Casimir bounds for Fe₈ as a sulfide-bridged singly bridged double cubane

Sites 1, 2, 3, 6, 7, 8 are Fe³⁺ (s = 5/2); sites 4, 5 are Fe²⁺ (s = 2). H = Σ J Sᵢ·Sⱼ over 13 bonds (model values, cm⁻¹):
J = 250 on 1–4, 2–4, 3–4, 5–6, 5–7, 5–8
J = 200 on 1–2, 1–3, 2–3, 6–7, 6–8, 7–8
J = 50 on 4–5
Bound E₀, the lowest of its 1,166,400 energies, by splitting H into solvable pieces.

Bounds are rounded outwards (lower ones down, upper ones up). Gaps, the slack and its shares come from the printed numbers.

If H is a sum of pieces, E₀ is at least the sum of their lowest eigenvalues. S(A) sums the spins on the sites A, so S(A)² = Σ s(s+1) + 2Σ Sᵢ·Sⱼ. Two such spins of sizes a and b, coupled to c (written a ⊗ b → c), have S(A)·S(B) = [c(c+1) − a(a+1) − b(b+1)]/2. Images are under the 72 symmetries generated by (2 3), (7 8), (6 7), (1 2) and (1 6)(2 7)(3 8)(4 5).

Minimizing each bond, E₀ ≥ −6×200×(5/2)×(5/2 + 1) − 6×250×2×(5/2 + 1) − 50×2×(2 + 1) = −21300. That would need S₄·S(1,2,3,5) = −3×7 − 6 = −27, below its minimum −21.

A star is a site with some of its neighbours. A linear program shares the couplings among stars:
  25 S₄·S(1,2,3,5) ≥ −25×2×(19/2 + 1) = −525; likewise S₅·S(4,6,7,8)
  100 S₁·S(2,3,4) ≥ −100×(5/2)×(7 + 1) = −2000; likewise S₂·S(1,3,4), S₃·S(1,2,4), S₆·S(5,7,8), S₇·S(5,6,8) and S₈·S(5,6,7)
  125 S₄·S(1,2,3) ≥ −125×2×(15/2 + 1) = −2125; likewise S₅·S(6,7,8)
Pairs in several pieces get their full J: 2×100 = 200 on 1–2; 125 + 100 + 25 = 250 on 1–4; 2×25 = 50 on 4–5 (and pairs equivalent by symmetry). So E₀ ≥ −2×525 − 6×2000 − 2×2125 = −17300. No weights do better: ⟨Sᵢ·Sⱼ⟩ = −43/6 on 1–2, 1–3, 2–3, 6–7, 6–8, 7–8; −17/3 on 1–4, 2–4, 3–4, 5–6, 5–7, 5–8; −4 on 4–5 obeys all such inequalities at this energy. But it makes S(1,2,3,4)² = 32.25 + 2×(−3×43/6 − 3×17/3) = −44.75, below its minimum 0.75.

Adding triangles and tetrahedra:
  25 S₄·S(1,2,3,5) ≥ −25×2×(19/2 + 1) = −525; likewise S₅·S(4,6,7,8)
  100 S(1,2,3,4)² ≥ 100×(1/2)×(3/2) = 75; likewise S(5,6,7,8)²
  25 S₄·S(1,2,3) ≥ −25×2×(15/2 + 1) = −425; likewise S₅·S(6,7,8)
Pairs in several pieces get their full J: 200 + 2×25 = 250 on 1–4; 2×25 = 50 on 4–5 (and pairs equivalent by symmetry). Subtract the squares' s(s+1) terms, 200×6 + 600×8.75 = 6450. So E₀ ≥ −2×525 + 2×75 − 2×425 − 6450 = −8200. Bicliques such as S(1,2)·S(3,4) gain nothing.

S(A)², S(B)² and S(A)·S(B) commute, so mixed pieces are solvable too, bonded or not:
  25 S₄·S(1,2,3,5) + 5 S(1,2,3,5)² is least at 2 ⊗ 9/2 → 5/2: 25×(−11) + 5×24.75 = −151.25 [2 images]
  225 S₄·S(1,2,3) + 91 S(1,2,3)² is least at 2 ⊗ 5/2 → 1/2: 225×(−7) + 91×8.75 = −778.75 [2 images]
  −10 S₄·S(6,7,8) + 4 S(6,7,8)² is least at 2 ⊗ 5/2 → 9/2: −10×5 + 4×8.75 = −15 [2 images]
Pairs in several pieces get their full J: 182 + 10 + 8 = 200 on 1–2; 225 + 25 = 250 on 1–4; 10 − 10 = 0 on 1–5; 2×25 = 50 on 4–5 (and pairs equivalent by symmetry). Subtract the squares' s(s+1) terms, 10×6 + 600×8.75 = 5310. So E₀ ≥ −2×151.25 − 2×778.75 − 2×15 − 5310 = −7200.

Any state's mean energy bounds E₀ from above. A collinear state with 2, 3, 5, 6 down frustrates 1–4, 2–3, 5–6, 7–8 and gives −8×1250 − 200 + 4×1250 = −5200. In a coupled state Sᵢ acts as gᵢS(A) (projection theorem), with g = 1 at first. Joining A to B adds the energy K times the product S(A)·S(B), where K = Σ J gᵢgⱼ over the bonds between them:
  Align S(5,6) to 9/2: g = 4/9 for s = 2 and 5/9 for s = 5/2, inner bonds 250×5 = 1250.
  Align S(7,8) to 5: g = 1/2, inner bonds 200×6.25 = 1250.
  S₃ with S₄, 5/2 ⊗ 2 → 1/2: product (0.75 − 8.75 − 6)/2 = −7, K = 250, energy −1750; g scales by (8.75 − 7)/0.75 = 7/3 and −4/3.
  S₁ with S₂, 5/2 ⊗ 5/2 → 0: product (0 − 8.75 − 8.75)/2 = −8.75, K = 200, energy −1750.
  S(3,4) with S(7,8), 1/2 ⊗ 5 → 9/2: product (24.75 − 0.75 − 30)/2 = −3, K = 0, energy 0; g scales by (0.75 − 3)/24.75 = −1/11 and 12/11.
  S(3,4,7,8) with S(5,6), 9/2 ⊗ 9/2 → 0: product (0 − 24.75 − 24.75)/2 = −24.75, K = 50×(4/33)×(4/9) + 2×250×(4/9)×(6/11) + 2×200×(6/11)×(5/9) = 72800/297, energy −18200/3.
So E₀ ≤ 2×1250 − 2×1750 − 18200/3 = −21200/3, with S = 0.

method | certified E₀ | relative gap to −7099.2
13 bonds | ≥ −21300.0 | 200%
+ 46 stars | ≥ −17300.0 | 144%
+ 10 triangles and tetrahedra | ≥ −8200.0 | 16%
+ 6 bicliques | ≥ −8200.0 | 16%
6 pieces as above | ≥ −7200.0 | 1.4%
SDP, ⟨O†O⟩ ≥ 0 for O linear in the spins (5 moments, <0.1 s) | ≥ −7425.1 | 4.6%
SDP, O quadratic (37 moments, <0.1 s) | ≥ −7125.1 | 0.36%
collinear | ≤ −5200.0 | 27%
coupled | ≤ −7066.6 | 0.46%
matrix-product state (16 multiplets kept, S = 0, 1 s) | ≤ −7099.2 | 0

Uncertified ⟨Sᵢ·Sⱼ⟩, averaged over images, in the matrix-product state (coupled state in brackets): −2.92 (−2.92) on 1–2, −2.31 (−2.33) on 1–4, −2.56 (−1.33) on 4–5. The last split's slack, −7099.2 + 7200 = 100.8, divides among its pieces by how far their means in that state (from unrounded correlations) exceed their minima:
piece | mean | minimum | share with images
25 S₄·S(1,2,3,5) + 5 S(1,2,3,5)² | −128.7 | −151.25 | 45%
−10 S₄·S(6,7,8) + 4 S(6,7,8)² | 0.01 | −15 | 30%
225 S₄·S(1,2,3) + 91 S(1,2,3)² | −766 | −778.75 | 25%